Borromean windows of AABC and its parts, in barrier-ringed wells

Particles move in the three-dimensional continuum at zero total momentum, with H = Σkᵢpᵢ² + gΣxᵢⱼ v(rᵢⱼ), p = −i∇ and v(r) = −exp(−r²) + 0.1 exp(−(r/2)²). Here k = ħ²/2m is 1 for A, 1 for B and 1 for C, and x is 0 for AA, 1 for AB, 1 for AC and 0.8 for BC. Like particles are bosons. For AAB, AAC, ABC and AABC, numbered as written, bound the critical g above which H has negative spectrum. Which can be bound while none of their parts is?

Bounds are rounded outwards (lower ones down, upper ones up), which can only narrow a proved window. The table's ratios come from the printed bounds, and are also rounded outwards.

Counting nodes at zero energy shows that p² + gv first binds at g₀ ∈ [3.879, 3.8791]. So a pair binds at g₀(kᵢ + kⱼ)/x, which is in [7.758, 7.759] for AB, [7.758, 7.759] for AC and [9.697, 9.698] for BC.
If the kinetic energy T is at least Σaᵢⱼpᵢⱼ², with each pᵢⱼ conjugate to rᵢⱼ, then H ≥ 0 for g ≤ g₀ min(a/x). The naive shares (kᵢ + kⱼ)/(number of bodies − 1) drop each pair's overall motion, and Hall and Post's (kᵢ + kⱼ)(mᵢ + mⱼ)/Σm do not. Better still, take a simplex with squared edges Dᵢⱼ, put (Dⱼₗ − Dᵢₗ)/2Dᵢⱼ of each spectator's pₗ into pᵢⱼ, match T whenever pᵢ = −pⱼ and the rest vanish, and tune D until a is nearly proportional to x. Shares and their equations are exact rationals, used unrounded, and decimals of a/x are rounded down. In the other direction, a trial state has negative energy above g = ⟨T⟩/⟨−Σxv⟩.

AAB. For AB, the naive a/x = 1 gives 3.879, and Hall and Post's 4/3 gives 5.172. Edges D₁₂ = 38 and D₁₃ = 26 give p₁₂ = (p₁ − p₂)/2 and p₁₃ = (p₁ − p₃)/2 − (3/13)p₂. Matching needs
a₁₂ + (361/338) a₁₃ = 2
(1/4) a₁₂ + (725/676) a₁₃ = 2
so T = (4/363) p₁₂² + (676/363) (p₁₃² + p₂₃²). Now a/x ≥ 1.862, and nothing binds up to 7.222. A Gaussian with ⟨r²⟩ ≈ (2.91, 1.99) has ⟨T⟩ ≤ 4.220 and ⟨Σxv⟩ ≤ −0.4333, so its energy is negative from g = 9.740.

AAC. For AC, the naive a/x = 1 gives 3.879, and Hall and Post's 4/3 gives 5.172. Edges D₁₂ = 38 and D₁₃ = 26 give p₁₂ = (p₁ − p₂)/2 and p₁₃ = (p₁ − p₃)/2 − (3/13)p₂. Matching needs
a₁₂ + (361/338) a₁₃ = 2
(1/4) a₁₂ + (725/676) a₁₃ = 2
so T = (4/363) p₁₂² + (676/363) (p₁₃² + p₂₃²). Now a/x ≥ 1.862, and nothing binds up to 7.222. A Gaussian with ⟨r²⟩ ≈ (2.91, 1.99) has ⟨T⟩ ≤ 4.220 and ⟨Σxv⟩ ≤ −0.4333, so its energy is negative from g = 9.740.

ABC. For AB, AC and BC, the naive a/x = (1, 1, 5/4) gives 3.879, and Hall and Post's (4/3, 4/3, 5/3) gives 5.172. Edges D₁₂ = 21, D₁₃ = 21 and D₂₃ = 23 give p₁₂ = (p₁ − p₂)/2 + (1/21)p₃, p₁₃ = (p₁ − p₃)/2 + (1/21)p₂ and p₂₃ = (p₂ − p₃)/2. Matching needs
a₁₂ + 0.2046 a₁₃ + (1/4) a₂₃ ≈ 2
0.2046 a₁₂ + a₁₃ + (1/4) a₂₃ ≈ 2
0.2999 a₁₂ + 0.2999 a₁₃ + a₂₃ ≈ 2
so T ≈ 1.422 p₁₂² + 1.422 p₁₃² + 1.147 p₂₃². Now a/x ≥ (1.422, 1.422, 1.433), and nothing binds up to 5.515. A Gaussian with ⟨r²⟩ ≈ (1.95, 1.95, 2.11) has ⟨T⟩ ≤ 4.510 and ⟨Σxv⟩ ≤ −0.6061, so its energy is negative from g = 7.442.

AABC. For AB, AC and BC, the naive a/x = (2/3, 2/3, 5/6) gives 2.586, and Hall and Post's (1, 1, 5/4) gives 3.879. Edges D₁₂ = 60, D₁₃ = 47, D₁₄ = 47 and D₃₄ = 43 give p₁₂ = (p₁ − p₂)/2, p₁₃ = (p₁ − p₃)/2 − (13/94)p₂ − (2/47)p₄, p₁₄ = (p₁ − p₄)/2 − (13/94)p₂ − (2/47)p₃ and p₃₄ = (p₃ − p₄)/2. Matching needs
a₁₂ + 0.8148 a₁₃ + 0.8148 a₁₄ ≈ 2
(1/4) a₁₂ + 1.1308 a₁₃ + 0.3035 a₁₄ + (1/4) a₃₄ ≈ 2
(1/4) a₁₂ + 0.3035 a₁₃ + 1.1308 a₁₄ + (1/4) a₃₄ ≈ 2
0.4185 a₁₃ + 0.4185 a₁₄ + a₃₄ ≈ 2
so T ≈ 0.006920 p₁₂² + 1.223 (p₁₃² + p₂₃²) + 1.223 (p₁₄² + p₂₄²) + 0.9763 p₃₄². Now a/x ≥ (1.222, 1.222, 1.220), and nothing binds up to 4.732. A Gaussian with ⟨r²⟩ ≈ (2.57, 2.02, 2.02, 1.87) has ⟨T⟩ ≤ 6.638 and ⟨Σxv⟩ ≤ −1.039, so its energy is negative from g = 6.389.

Sums of correlated Gaussians (their number and time in brackets) give upper bounds. The last column is the critical g relative to the g at which one of the cluster's pairs first binds, so it is at most 1.
cluster | critical g ≥ | ≤, small basis | ≤, large basis | ratio
AAB | 7.222 | 7.730 (8, 0.1 s) | 7.683 (32, 1.1 s) | [0.930, 0.991]
AAC | 7.222 | 7.730 (8, 0.1 s) | 7.683 (32, 1.1 s) | [0.930, 0.991]
ABC | 5.515 | 6.458 (8, 0.1 s) | 6.421 (32, 0.6 s) | [0.710, 0.828]
AABC | 4.732 | 5.693 (10, 0.2 s) | 5.679 (48, 4.7 s) | [0.609, 0.733]
AAB is bound with no bound part for 7.683 < g ≤ 7.758. AAC is bound with no bound part for 7.683 < g ≤ 7.758. ABC is bound with no bound part for 6.421 < g ≤ 7.758. AABC has negative spectrum before any pair does, but ABC is only excluded up to 5.515, so which of them binds first is undecided.